A random-field ferromagnet on the square lattice, repeating every 24 sites

The infinite square lattice consists of the integer points (x, y), with metric R² = x² + y². Spins σ = ±1 have H = −Σ J σσ′ − Σ η σ, with bonds on the pairs at R² = 1. The couplings have periods (6,0) and (0,4). Counting x from 0 along each row, the rows y = 0 to 3 of a cell are abcdef, ghijkl, mnopqr, stuvwx. Two letters name a bond, which may cross into the next cell. Unless listed, J = 1 and η = 0.

Sample 1: η = −1 on c; η = 1 on w; η = −2 on h; η = 2 on l, p; η = −3 on i; η = 3 on j; η = −4 on e, n; η = 4 on m.
Sample 2: η = −1 on j; η = 1 on f, i, n, r, s; η = −2 on l; η = 2 on h; η = −3 on a, c, g, w; η = 3 on m, o; η = −4 on e; η = 4 on d, t.
Sample 3: η = −1 on o, q; η = 1 on d, g; η = −2 on b; η = 2 on f; η = 3 on h, k; η = −4 on x; η = 4 on w.
Sample 4: η = −1 on b; η = 1 on c; η = −2 on e, l; η = 2 on d, g, i, n; η = −4 on j; η = 4 on w.

Bound each sample's ground-state energy per cell, E₀, over all configurations of the infinite lattice.

Per cell, E = −S + 2W, where S is the sum of the strengths |J| and |η|, and W is that sum over the broken (positive) terms. A path of bonds between opposite fields, written [a…b], must break a bond or an end's field. If such paths are weighted so that those through each term add to at most its strength, their total weight is at most W. Those tried here repeat no letter and have at most 6 terms.

Sample 1 has S = 74. Its shortest candidates have 3 terms ([ew], [ij], [mn]), and the best weights give W ≥ 3. Breaking ew, ij, mn in every cell would pay for these, but gives [cdj] no break. Allowing up to 4, 5, 6 terms (16, 52, 165 candidates) gives 8, 11, 12.
The certificate puts weight 1 on [ij], [mn], [ekj], [efl], [edj], [hgm], [iop], [cdvw], [mstn], [ewxrm], [hbagl], [icuvp]. So E₀ ≥ −74 + 2·12 = −50.
Setting σ = −1 on the whole cell breaks j, l, m, p, w (a single letter is a field), so W = 12 and E₀ = −50. The shortest paths proved 25% of W. A ground state can break terms with spare strength only at zero density, and here these are af, as, bc, bt, fx, hi, hn, jp, kl, kq, lr, no, ou, pq, qr, qw, sx, tu, n.

Sample 2 has S = 88. Its shortest candidates have 3 terms ([af], [as], [cd], [ci], [de], [dj], [ef], [fl], [gh], [gm], [ij], [lr]), and the best weights give W ≥ 9. Breaking as, cd, ci, de, gh, gm, lr, f, j in every cell would pay for these, but gives [abh] no break. Allowing up to 4, 5 terms (46, 156 candidates) gives 14, 16.
The certificate puts weight 1 on [cd], [de], [ef], [gm], [gh], [ij], [asm], [abh], [cio], [cuo], [dvw], [lrm], [sxw], [afxr], [djkl], [opqw]. So E₀ ≥ −88 + 2·16 = −56.
Setting σ = −1 only on a, e, f, g, k, l, q, r, w, x breaks ab, as, de, gh, gm, jk, mr, pq, sx, vw, c, f, j, r, so W = 16 and E₀ = −56. The shortest paths proved 56% of W. Strength is spare on ag, bc, bt, ek, ew, fl, gl, hi, hn, jp, kq, mn, no, nt, pv, qr, st, tu, uv, e, g, n, t.

Sample 3 has S = 70. Its shortest candidates have 3 terms ([bh], [fx], [kq], [qw], [wx]), and the best weights give W ≥ 4. Breaking bh, fx, wx, q in every cell would pay for these, but gives [bcd] no break. Allowing up to 4, 5 terms (11, 70 candidates) gives 6, 8.
The certificate puts weight 1 on [bh], [fx], [qw], [wx], [bcd], [hno], [flrx], [gmsx]. So E₀ ≥ −70 + 2·8 = −54.
Setting σ = +1 on the whole cell breaks b, o, q, x, so W = 8 and E₀ = −54. The shortest paths proved 50% of W.

Sample 4 has S = 70. Its shortest candidates have 3 terms ([bc], [de], [dj], [ew], [gl], [ij]), and the best weights give W ≥ 6. Breaking bc, de, dj, ew, gl, ij in every cell would pay for these, but gives [bhn] no break. Allowing up to 4, 5 terms (16, 61 candidates) gives 6, 9.
The certificate puts weight 1 on [bc], [dj], [de], [ew], [gl], [ij], [jpvw], [jkqw], [lrxw]. So E₀ ≥ −70 + 2·9 = −52.
Setting σ = +1 on the whole cell breaks b, e, j, l, so W = 9 and E₀ = −52. The shortest paths proved 67% of W.

All this took 0.2 s, with the cell's paths already listed.